Dicke model of 10 + 2 qubits

Qubits with Pauli matrices X, Y, Z form groups of N = 10 and 2, and Σₛ sums over group s. They couple to an untruncated mode through q = a + a† and yₛ = ΣₛXᵢ/√Nₛ. In units of a's quantum,
H = a†a + 0.125Σ₁Zᵢ + 0.5Σ₂Zᵢ + 0.6qy₁ + 0.5qy₂.
Enclose the ground energy E over all spin sectors, and ⟨q²⟩.

Bounds are rounded outwards (lower ones down, upper ones up), and product states' energies are rounded up. Gaps come from the printed numbers.

With |A|² = A†A, a†a = |a − a†|²/4 + q²/4 − 1/2, so the commuting coordinates x = (q, y₁, y₂) have the potential xᵀKx/4, with K = [1, 1.2, 1; 1.2, 0, 0; 1, 0, 0]. The qubits' splittings are Δ = 0.25, 1. If each group were an oscillator (Holstein–Primakoff), the squared frequencies would be the eigenvalues of diag(1, 0.25, 1)(K + diag(0, 0.25, 1)), so z³ − 2.0625z² − 0.235z + 0.36 = 0 and z ≈ −0.430, 0.400, 2.09. A negative root means that ⟨X⟩ = 0 is unstable at large N, so there is no estimate. A product state with ⟨X⟩ = 0.992, 0.964, and each mode in its best Gaussian state, gives E ≤ −6.99696. Ritz's method on 1023 permutation-symmetric states about it gives E ≤ −7.00308, a gain of C ≈ 0.00612.

From below, subtract |A|²/4 for one operator A on each mode and each qubit, as if the ground state were a Gaussian in x.
For a: A = (a − a†) + 0.991q + 1.275y₁ + 0.792y₂. Its commutator leaves (0.991 − 1)/2 = −0.0045.
For a qubit of group 1: A = −icY + 1.4(X − y₁/√10) + (0.038q + 0.114y₁ − 0.11y₂)/√10. Its own X has the weight 1.4 + (0.114 − 1.4)/10 = 1.2714, so c = 0.25/1.2714 ≈ 0.196634 makes the commutator supply 0.125Z. In the sum over the group, Σ(X − y/√N)² = N − y² and its cross terms cancel, so the group costs 10(c² + 1.4²)/4 ≤ 4.99667.
For a qubit of group 2: A = −icY + 1.944(X − y₂/√2) + (0.123q − 0.563y₁ + 1.771y₂)/√2. Its own X has the weight 1.944 + (1.771 − 1.944)/2 = 1.8575, so c = 1/1.8575 ≈ 0.53836, and the cost is 2(c² + 1.944²)/4 ≤ 2.03449.
Let W's rows be the linear forms in x that end each A. What is left of K is
K + diag(0, 1.4², 1.944²) − WᵀW = [0.001346, 0.001392, 0.001475; 0.001392, 0.00441, −0.000187; 0.001475, −0.000187, 0.003331].
That is positive semidefinite, with the nonzero pivots 0.0013, 0.0030, 7.3e-4, so E ≥ −0.0045 − 4.99667 − 2.03449 = −7.03566.

With more digits, and with parts of W left out:
restriction | lower bound | gap/C | time
no x in the mode's A (adiabatic) | −7.497 | 81 | 20 ms
W diagonal | −7.803 | 131 | 20 ms
no q in the qubits' A | −7.037 | 5.5 | 20 ms
no y in the mode's A | −7.488 | 79 | 20 ms
no restriction | −7.03077 | 4.5 | 20 ms

Re-optimized squares give H + 0.01q² ≥ −6.76965 and H − 0.01q² ≥ −7.31382. Subtracting E ≤ −7.00308 and dividing shows 23.343 ≤ ⟨q²⟩ ≤ 31.074 in the ground state, where a's vacuum has 1.

With one thing changed, and C taken afresh in each row:
change | product state's ⟨X⟩ | its energy | oscillator estimate | E | gap/C
mode–qubit couplings × 0.25 | 0, 0 | −2.250000 | −2.279645 | [−2.279237, −2.279171] | 0.0023
× 0.5 | 0.834, 0.575 | −2.496 | unstable | [−2.590, −2.550] | 0.74
× 0.75 | 0.973, 0.892 | −4.191 | unstable | [−4.245, −4.207] | 2.4
× 1.5 | 0.998, 0.993 | −15.3572 | unstable | [−15.3743, −15.3591] | 8.0
× 2 | 0.999, 0.998 | −27.1832 | unstable | [−27.1965, −27.1872] | 2.3
each N × 4 | 0.992, 0.964 | −27.9878 | unstable | [−28.0193, −27.9937] | 4.3
each N × 20 | 0.992, 0.964 | −139.9393 | unstable | [−139.9704, −139.9452] | 4.3